⁹Li in the p3/2–p1/2 shell model with a Gaussian force, spin 5/2

⁹Li is modelled as one proton and four neutrons outside an inert ⁴He core, in the finite basis of the orbits 0p3/2 and 0p1/2 at ε = 0 and 3 MeV. They interact only through the force v exp(−r₁₂²/b²), for oscillator orbitals of length b, with v = −36, −24, −6 and 15 MeV in triplet-even, singlet-even, triplet-odd and singlet-odd states. Bound E, the lowest of the 5 levels with spin I = 5/2.

Bounds are rounded outwards (lower ones down, upper ones up). Gaps come from the printed numbers, and each set of other percentages is rounded to sum to 100%, counting any unlisted rest.

Diagonal elements of the interaction V, in MeV:
p3/2–p3/2, J = 0…3: −2.87, −2.03, −1.11, −3.85
p3/2–p1/2, J = 1, 2: −4.15, −3.85 (T = 0) and −0.38, −1.84 (T = 1)
p1/2–p1/2, J = 0, 1: −1.63, −2.87
Between J = 0 pairs in p3/2, p1/2, V ≈ [−2.87, −1.75; −1.75, −1.63].

Average over all determinants of protons (p3/2)¹, neutrons (p3/2)⁴. Pair counts times means of the unrounded V, isospin 0 then 1, are 2.5·(−3.304) + 7.5·(−1.404) for p3/2–p3/2. With Σε = 0, this centroid, taken without regard to spin, is −18.79.

H is the sum over 10 pairs of V + (ε₁ + ε₂)/4, whose lowest eigenvalues, with their (J, T), are at least −5.682 (1, 0), −3.850 (3, 0), −3.721 (0, 1) and −3.100 (2, 0). So E ≥ 10·(−5.682) ≥ −56.82. By Sasaki's bound one pair state holds at most (5 − 1)/2 = 2 pairs, so filling the multiplets gives E ≥ 6·(−5.682) + 4·(−3.850) ≥ −49.50.

Minimizing ⟨H⟩ over two-body density matrices that obey necessary conditions gives a lower bound. Coupled to good angular momentum, the matrix has 15 entries, with ⟨I²⟩ = 35/4 (which fixes the spin only on average) and ⟨T²⟩ ≥ 15/4. D, Q and G require ⟨O†O⟩ ≥ 0 for O = aa, a†a† and a†a, and T1 and T2 require ⟨O†O + OO†⟩ ≥ 0 for a†a†a† and a†a†a, in blocks labelled by the rank and isospin of O. Where a row's optimum clearly violates a block not yet imposed, one is named. The last row gives up isospin averaging, to fix exactly Z = 1 valence proton.
conditions | blocks, largest size | E ≥ | gap | violated eigenvalue | time
D | 6, 3 | −30.61 | 203% | G(1, 0): −0.73 | 20 ms
DQ | 12, 3 | −30.61 | 203% | G(1, 0): −0.73 | 20 ms
DG | 14, 4 | −22.58 | 73% | Q(1, 0): −0.16 | 30 ms
DQG | 20, 4 | −22.11 | 65% | T1(1/2, 1/2): −0.15 | 30 ms
+T1 | 27, 5 | −20.50 | 39% | T2(1/2, 1/2): −0.069 | 40 ms
+T2 | 36, 17 | −20.37 | 37% | – | 90 ms
+sharp Z | 40, 33 | −19.06 | 16% | – | 0.2 s
From above, diagonalization (7 states, 20 ms) gives −18.08. So −19.06 ≤ E ≤ −18.08 MeV, with the lower bound from the +sharp Z row, whose own certificate isn't printed. Gaps to that upper bound are shares of 6.16 MeV, the depth of V's lowest eigenvalue.

In the trial state, the DQG certificate's squares make up its gap of 4.03 MeV (D 53%, G 25%, Q 22%). Of its 8 G blocks, these matter most. Listed, from unrounded values, are the lowest eigenvalue at the DQ optimum, the MeV lost if the block is dropped, its squares' value in the trial state, and the main transitions in its leading square.
block | eigenvalue | loss | value | transitions
(1, 0) | −0.73 | 3.8 | 0.61 | 67% p1/2→p3/2, 11% p3/2→p1/2, 11% p3/2→p3/2
(2, 0) | −0.24 | 0.20 | 0.39 | 51% p3/2→p3/2, 48% p1/2→p3/2

The orbits' occupations (uncertified), and the number of pairs in the fullest J = 0 isotriplet:
optimum | p3/2 | p1/2 | pairs
DQ | 3.85 | 1.15 | 3.39
DQG | 4.25 | 0.75 | 1.00
+T1 | 4.17 | 0.83 | 0.96
+T2 | 4.19 | 0.81 | 0.89
diagonalization | 3.79 | 1.21 | 0.78

The lowest level of each of these spins, with the same H, has these two lower bounds and upper bound:
I | DQG | +T2, proton number fixed exactly | E ≤
1/2 | −24.59 | −19.99 | −18.29
3/2 | −23.69 | −20.64 | −20.59
5/2 | −22.11 | −19.06 | −18.08
7/2 | −19.84 | −16.79 | −16.78
Above the I = 3/2 level, I = 1/2 lies at 0.60 to 2.35, I = 5/2 lies at 1.53 to 2.56 and I = 7/2 lies at 3.80 to 3.86 MeV. A mixture of the I = 3/2 and 7/2 trial states has the same ⟨I²⟩ as I = 5/2 and an energy of at most −19.00, so no further positivity condition could lift that spin's bound above that energy.